The spinless Salpeter equation for a particle of mass 0.5 in a sum of two powers

In the continuum in three dimensions (ħ = c = 1), H = √(p² + 0.25) + V(r), with V = r^(5/2) + 15r. Bound the lowest level E for ℓ = 0, 1 and 2. Gaps are relative to the kinetic energy, without the rest mass.

Bounds are rounded outwards (lower ones down, upper ones up). Gaps and other percentages come from the printed numbers.

Two local substitutes for the root give lower bounds. One is Herbst's inequality, which in the sector ℓ is |p| ≥ C/r with C = 2Γ(ℓ/2 + 1)²/Γ(ℓ/2 + ½)². It's applied after √(p² + 0.25) ≥ s|p| + 0.5√(1 − s²) for any s in [0, 1]. The other uses that the square root is operator monotone: for any φ(r), 0.25 + p² ≥ M = 0.25 + φ′ + (2ℓ + 2)φ/r − φ², so H ≥ V + √M if M ≥ 0. From above, the root lies below each tangent (0.25 + p² + μ²)/(2μ), which gives a Schrödinger operator, and Ritz's method can take it exactly in momentum space. All bounds are proved in interval arithmetic. Brackets show the gap to the best bound on the other side.

For ℓ = 0, where the kinetic energy is about 3.96 (uncertified):
- With C = 2/π and s = 0.99, V + 0.99C/r ≥ 6.168, with its minimum at r ≈ 0.20, and the mass adds about 0.071, so E ≥ 6.23 (64%).
- φ = 1.2r/(0.04 + r²) gives M = 0.25 + 3.6/(0.04 + r²) − 3.84r²/(0.04 + r²)² and E ≥ 7.27 (37%), tightest at r ≈ 0.28.
- φ = 0.8r/(0.04 + r²) + 0.7r/(0.25 + r²) gives M = 0.25 + 2.4/(0.04 + r²) + 2.1/(0.25 + r²) − 2.24r²/(0.04 + r²)² − 1.12r²/((0.04 + r²)(0.25 + r²)) − 1.89r²/(0.25 + r²)² and E ≥ 7.47 (32%), tightest at r ≈ 0.25.
- The best φ solves a Klein–Gordon problem: a validated node count shows 0.25 + p² ≥ max(8.06 − V, 0)², so E ≥ 8.06 (17%).
- The nonrelativistic tangent μ = 0.5 adds 0.5 to the level of p² + V, at most 14.642, so E ≤ 15.15 (179%).
- The tangent μ = 4.6 adds about 2.327 to the level of p²/9.2 + V, at most 6.855, so E ≤ 9.19 (29%).
- The radial function e^(−5.3r) has ⟨V⟩ ≈ 4.317 and ⟨p²⟩ = 28.09, so Jensen's inequality would put its kinetic term below 5.324. Its momentum density, ∝ p²/(p² + 28.09)⁴, gives about 4.538, so E ≤ 8.86 (20%).
- Polynomials of 4, 6 and 8 terms times e^(−8r) give E ≤ 8.7499, 8.7480 and 8.7480 (3.2 s).
So 8.06 ≤ E ≤ 8.7480, a gap of 17%. The last Ritz step gained under 0.1% of that.

For ℓ = 1, where the kinetic energy is about 5.46 (uncertified):
- With C = π/2 and s = 1, V + C/r ≥ 9.766, with its minimum at r ≈ 0.32, so E ≥ 9.76 (36%).
- φ = 7e^(−r) gives M = 0.25 + 28e^(−r)/r − 7e^(−r) − 49e^(−2r) and E ≥ 10.55 (21%), tightest at r ≈ 0.35.
- φ = 8e^(−r) − 112r e^(−10r) gives M = 0.25 + 32e^(−r)/r − 8e^(−r) − 64e^(−2r) − 560e^(−10r) + 1120r e^(−10r) + 1792r e^(−11r) − 12544r²e^(−20r) and E ≥ 11.16 (10%), tightest at r ≈ 0.17 and 0.36.
- The best φ gives E ≥ 11.43 (5.1%).
- The nonrelativistic tangent μ = 0.5 adds 0.5 to the level of p² + V, at most 21.346, so E ≤ 21.85 (191%).
- The tangent μ = 6.1 adds about 3.070 to the level of p²/12.2 + V, at most 8.999, so E ≤ 12.07 (12%).
- The radial function r e^(−6.6r) has ⟨V⟩ ≈ 5.805 and ⟨p²⟩ = 43.56, so Jensen's inequality would put its kinetic term below 6.619. Its momentum density, ∝ p⁴/(p² + 43.56)⁶, gives about 6.001, so E ≤ 11.81 (7.0%).
- Polynomials of 4, 6 and 8 terms times r e^(−10r) give E ≤ 11.7103, 11.7093 and 11.7093 (3.4 s).
So 11.43 ≤ E ≤ 11.7093, a gap of 5.1%. The last Ritz step gained under 0.1% of that.

For ℓ = 2, where the kinetic energy is about 6.69 (uncertified):
- With C = 8/π and s = 1, V + C/r ≥ 12.466, with its minimum at r ≈ 0.40, so E ≥ 12.46 (24%).
- φ = 35r e^(−2r) gives M = 0.25 + 245e^(−2r) − 70r e^(−2r) − 1225r²e^(−4r) and E ≥ 13.66 (6.5%), tightest at r ≈ 0.47.
- φ = 38.6r e^(−2r) − 0.43r/(0.04 + r²) gives M = 0.25 − 3.01/(0.04 + r²) + 0.6751r²/(0.04 + r²)² + 270.2e^(−2r) − 77.2r e^(−2r) + 33.196r²e^(−2r)/(0.04 + r²) − 1489.96r²e^(−4r) and E ≥ 13.76 (5.0%), tightest at r ≈ 0.46.
- The best φ gives E ≥ 13.95 (2.2%).
- The nonrelativistic tangent μ = 0.5 adds 0.5 to the level of p² + V, at most 27.340, so E ≤ 27.84 (208%).
- The tangent μ = 7.3 adds about 3.667 to the level of p²/14.6 + V, at most 10.743, so E ≤ 14.41 (6.9%).
- The radial function r² e^(−7.8r) has ⟨V⟩ ≈ 6.903 and ⟨p²⟩ = 60.84, so Jensen's inequality would put its kinetic term below 7.817. Its momentum density, ∝ p⁶/(p² + 60.84)⁸, gives about 7.284, so E ≤ 14.19 (3.6%).
- Polynomials of 4, 6 and 8 terms times r² e^(−12r) give E ≤ 14.0979, 14.0974 and 14.0974 (3.5 s).
So 13.95 ≤ E ≤ 14.0974, a gap of 2.2%. The last Ritz step gained under 0.1% of that.

The step from ℓ = 0 to ℓ = 1 is therefore between 2.68 and 3.65.